Gap of a valence-bond solid of spins 3/2, 1 and 2

An infinite chain repeats the sites A, B, C, D, of spins 3/2, 1, 3/2, 2. H = Σhᵢ has P(5/2) on AB, P(5/2) on BC, P(5/2) + P(7/2) on CD and P(5/2) + P(7/2) on DA, where P(J) projects two neighbours on total spin J. Bound the bulk gap Δ.

All bounds are rounded outwards (lower ones down, upper ones up). The percentage width comes from the printed bounds, as does the percentage after “at least”, which is rounded down.

The ground state Ω has n = 1, 1, 2, 2 spin-½ singlets on AB, BC, CD, DA, which caps J at 3/2, 3/2, 3/2, 3/2, and is unique by the AKLT argument. With x = Sᵢ·Sᵢ₊₁:
AB, BC: J = 1/2, 3/2, 5/2 has x = −5/2, −1, 3/2, so h = (2x + 5)(x + 1)/20
CD, DA: J = 1/2, 3/2, 5/2, 7/2 has x = −9/2, −3, −1/2, 3, so h = −(2x + 9)(x + 3)(x − 4)/90

Upper bounds. The single mode ΣuᵢSᵢᶻΩ is orthogonal to Ω. Sᵢᶻ raises a bond's total spin J by at most 1, so the bond costs K|uᵢ − uᵢ₊₁|², with K the product of the top J's probability, the mean squared matrix element and the first penalty. Correlations are ⟨SᵢᶻSⱼᶻ⟩ = (Sᵢ+1)(Sⱼ+1)/3 times −n/(n+2) for each bond between.
bond | J: probability | squared element | K | −n/(n+2)
AB | 1/2: 4/9, 3/2: 5/9 | 3/2 → 5/2: 3/10 | 1/6 | −1/3
BC | 1/2: 4/9, 3/2: 5/9 | 3/2 → 5/2: 3/10 | 1/6 | −1/3
CD | 1/2: 1/2, 3/2: 1/2 | 3/2 → 5/2: 7/10 | 7/20 | −1/2
DA | 1/2: 1/2, 3/2: 1/2 | 3/2 → 5/2: 7/10 | 7/20 | −1/2
For uᵢ = (−1)ⁱ a cell has energy 62/15 and squared norm 120/7, so Δ ≤ 217/900. Optimizing a plane wave that alters Ω's matrix-product tensors on 1, 2, 3, 4 sites (15, 51, 180, 704 parameters, 2 s) gives Δ ≤ 0.241, 0.2131, 0.2115, 0.2114 at a phase per cell of 0. On 3 sites, waves with Sᶻ = 0, 1, 2 give 0.2115, 0.2115, 0.530.

On three sites the penalized spins of the two bonds overlap by 6j symbols. The lowest sectors of h₁ + h₂ with several states in which both bonds can be penalized:
sites | total spin | bond spins | overlaps | least nonzero level
ABC | 1 | 5/2 × 5/2 | [[1/10]] | 9/10
ABC | 2 | 5/2 × 5/2 | [[3/10]] | 7/10
ABC | 3 | 5/2 × 5/2 | [[3/5]] | 2/5
BCD | 3/2 | 5/2 × 5/2 | [[3/10]] | 7/10
BCD | 5/2 | 5/2 × 5/2,7/2 | [[6√14/35,1/√35]] | (E − 1)(25E² − 50E + 14) = 0, E = (5 − √11)/5
BCD | 7/2 | 5/2 × 5/2,7/2 | [[3√105/35,2√70/35]] | 1
CDA | 1 | 5/2 × 5/2 | [[3/10]] | 7/10
CDA | 2 | 5/2,7/2 × 5/2,7/2 | [[47/70,4√3/35], [4√3/35,1/35]] | (50E² − 65E + 14)(50E² − 135E + 84) = 0, E = (13 − √57)/20
CDA | 3 | 5/2,7/2 × 5/2,7/2 | [[23/35,6√10/35], [6√10/35,1/7]] | 4/5
DAB has the same least levels as BCD.
Over all sectors, listed or not, the nonzero levels are at least 2/5 on ABC; 0.3366 on BCD and DAB; 0.2725 on CDA. As H² ≥ Σ(hᵢ + hᵢ₊₁)² − Σhᵢ², and h² is at most its largest weight times h, H² ≥ γH holds with γ, set by CD, equal to 0.3366 + 0.2725 − 1, which is not positive.

Lower bounds. Let εₘ be the least nonzero level of m consecutive terms with open ends. Terms more than 1 apart commute, so their products are ≥ 0, and ‖h‖ ≤ 1. Squaring the block and adding its translates, as Knabe did, then gives Δ ≥ (mεₘ − 1)/(m − 1). Gosset and Mozgunov's weights j(m + 1 − j) on the terms give (28/27)(ε₆ − 3/28) at m = 6. More flexibly, a semidefinite program makes Σᵢⱼhᵢhⱼ/(m − |i − j|) − γΣhᵢ/m + Y⊗1 − 1⊗Y ≥ 0 on the block, where Y acts on the excited states of m − 1 terms, within each total spin. Over all translates Y cancels and only distant products are missing, so H² ≥ γH and Δ ≥ γ.
m | largest matrix | εₘ ≥ | its total spin and sites | Knabe | Gosset–Mozgunov | unknowns in Y | γ | seconds
2 | 4 | 0.2725 | 2, CDA | none | none | 6 | fails (≈ −0.33) | 0.3
3 | 10 | 0.2653 | 2, BCDA | none | none | 61 | 0.134 | 0.2
4 | 36 | 0.2396 | 2, BCDAB | none | 0.0471 | 616 | 0.2062 | 0.6
5 | 128 | 0.2425 | 1/2, ABCDAB | 0.0531 | 0.108 | 7183 | 0.2101 | 68
6 | 451 | 0.2360 | 2, CDABCDA | 0.0832 | 0.133 | – | not run | 1

What mattered at m = 4. Each version of that inequality is limited by a worst block state (uncertified), whose products at distance 0, 1, … add up to about the best γ, in units of its energy. With Y = 0 it has 14, 36, 36, 14% of its energy on successive terms, whereas Y forces equal shares, on average over where the block starts.
version | % of its energy in the leading parts of h | products by distance | γ
Y = 0 | CD(5/2): 35, DA(5/2): 35, AB(5/2): 14, BC(5/2): 14, the rest: 2 | 1.0000, −1.0862, 0.1244, 0.0020 | 0.0401
no products beyond distance 1 | CD(5/2): 29, DA(5/2): 29, AB(5/2): 20, BC(5/2): 20, the rest: 2 | 1.000, −1.019 | none
full | CD(5/2): 31.3, DA(5/2): 31.3, AB(5/2): 18.1, BC(5/2): 18.1, the rest: 1.2 | 1.000, −0.900, 0.103, 0.003 | 0.2062

So 0.2101 ≤ Δ ≤ 0.2114, a width of 0.61% of the upper bound. The bound from the best explicit u above is too high by at least 14%.